Thermal correlation of the spin-½ XYZ model on the PtS net at T = 30

The infinite PtS net has sites A, B, C and D in each cell (x,y,z). The bonds are A–B, A–B(−1,0,0), A–D(0,0,−1), A–D(−1,0,−1), B–C, B–C(0,−1,0), C–D, C–D(0,1,0) and their translates, where a bare letter means cell 0. Each site has Pauli matrices X, Y, Z, and H is the sum of XᵢXⱼ + 2 YᵢYⱼ + 3 ZᵢZⱼ over bonds. Bound ⟨Z₁Z₂⟩, where spin 1 is on A and spin 2 is on B, in any equilibrium state at temperature T = 30 that has all of H's symmetries.

Bounds are rounded outwards (lower ones down, upper ones up), unless marked "about". Gaps come from the printed numbers.

In equilibrium no local operator a can lower the free energy, which gives the energy–entropy balance ⟨a†[H,a]⟩/T ≥ ⟨a†a⟩ ln(⟨a†a⟩/⟨aa†⟩). The right side is convex, and so at least its tangent (1 + t)⟨a†a⟩ − c⟨aa†⟩ whenever c ≥ eᵗ.

Number the nearby sites 3 = B(−1,0,0), 4 = D(0,0,−1), 5 = D(−1,0,−1), 6 = A(1,0,0), 7 = C, 8 = C(0,−1,0). Then [H, X₁] = −4iZ₁Y₂ + 6iY₁Z₂ − 4iZ₁Y₃ + 6iY₁Z₃ − 4iZ₁Y₄ + 6iY₁Z₄ − 4iZ₁Y₅ + 6iY₁Z₅ and [H, Z₁] = −2iY₁X₂ + 4iX₁Y₂ − 2iY₁X₃ + 4iX₁Y₃ − 2iY₁X₄ + 4iX₁Y₄ − 2iY₁X₅ + 4iX₁Y₅, and so on. Symmetry, with complex conjugation, reduces the averages needed below to m₁ = ⟨Z₁Z₂⟩, m₂ = ⟨Y₁Y₂⟩ and m₃ = ⟨X₁X₂⟩. Each inequality is scaled to whole numbers.

For an upper bound:
a = X₂ has ⟨a†a⟩ = 1, ⟨aa†⟩ = 1 and ⟨a†[H,a]⟩ = −24m₁ − 16m₂, and with t = 0, c = 1 gives −3m₁ − 2m₂ ≥ 0.
a = −iY₂ has ⟨a†a⟩ = 1, ⟨aa†⟩ = 1 and ⟨a†[H,a]⟩ = −24m₁ − 8m₃, and with t = 0, c = 1 gives −3m₁ − m₃ ≥ 0.
The positive operator (1 + X₁X₃)(1 + Y₁Y₃) gives 1 − m₁ + m₂ + m₃ ≥ 0.
Added with weights 1, 2, 2, these make 2 − 11m₁ ≥ 0. So m₁ ≤ 2/11, about 0.182.

Imposing this for every a on k connected sites, at 12 equally spaced t up to ±0.55, with stationarity and positive density matrices on k + 1 sites, is a semidefinite program. Gaps are relative to the size of a 14-site cluster's uncertified −0.10.
k | shapes of k sites | unknown averages | m₁ ≥ | m₁ ≤ | gap | time
1 | 2 | 3 | −1.000 | 0.184 | 1184% | 0.1 s
2 | 1 | 18 | −0.262 | −0.046 | 216% | 0.2 s
3 | 5 | 183 | −0.177 | −0.064 | 113% | 8 s

At k = 3, the range is [−1.000, 1.000] without the balance inequalities, [−0.485, −0.064] with only the negative t, [−0.178, −0.060] with only the positive t, and [−0.182, −0.063] with four t up to ±0.45. Leaving out stationarity gives [−0.178, −0.064]. At other temperatures, with the t spaced to suit, it is [−0.029, −0.022] at T = 120, [−0.066, −0.040] at T = 60, [−0.557, −0.075] at T = 15 and [−0.971, −0.060] at T = 15/2.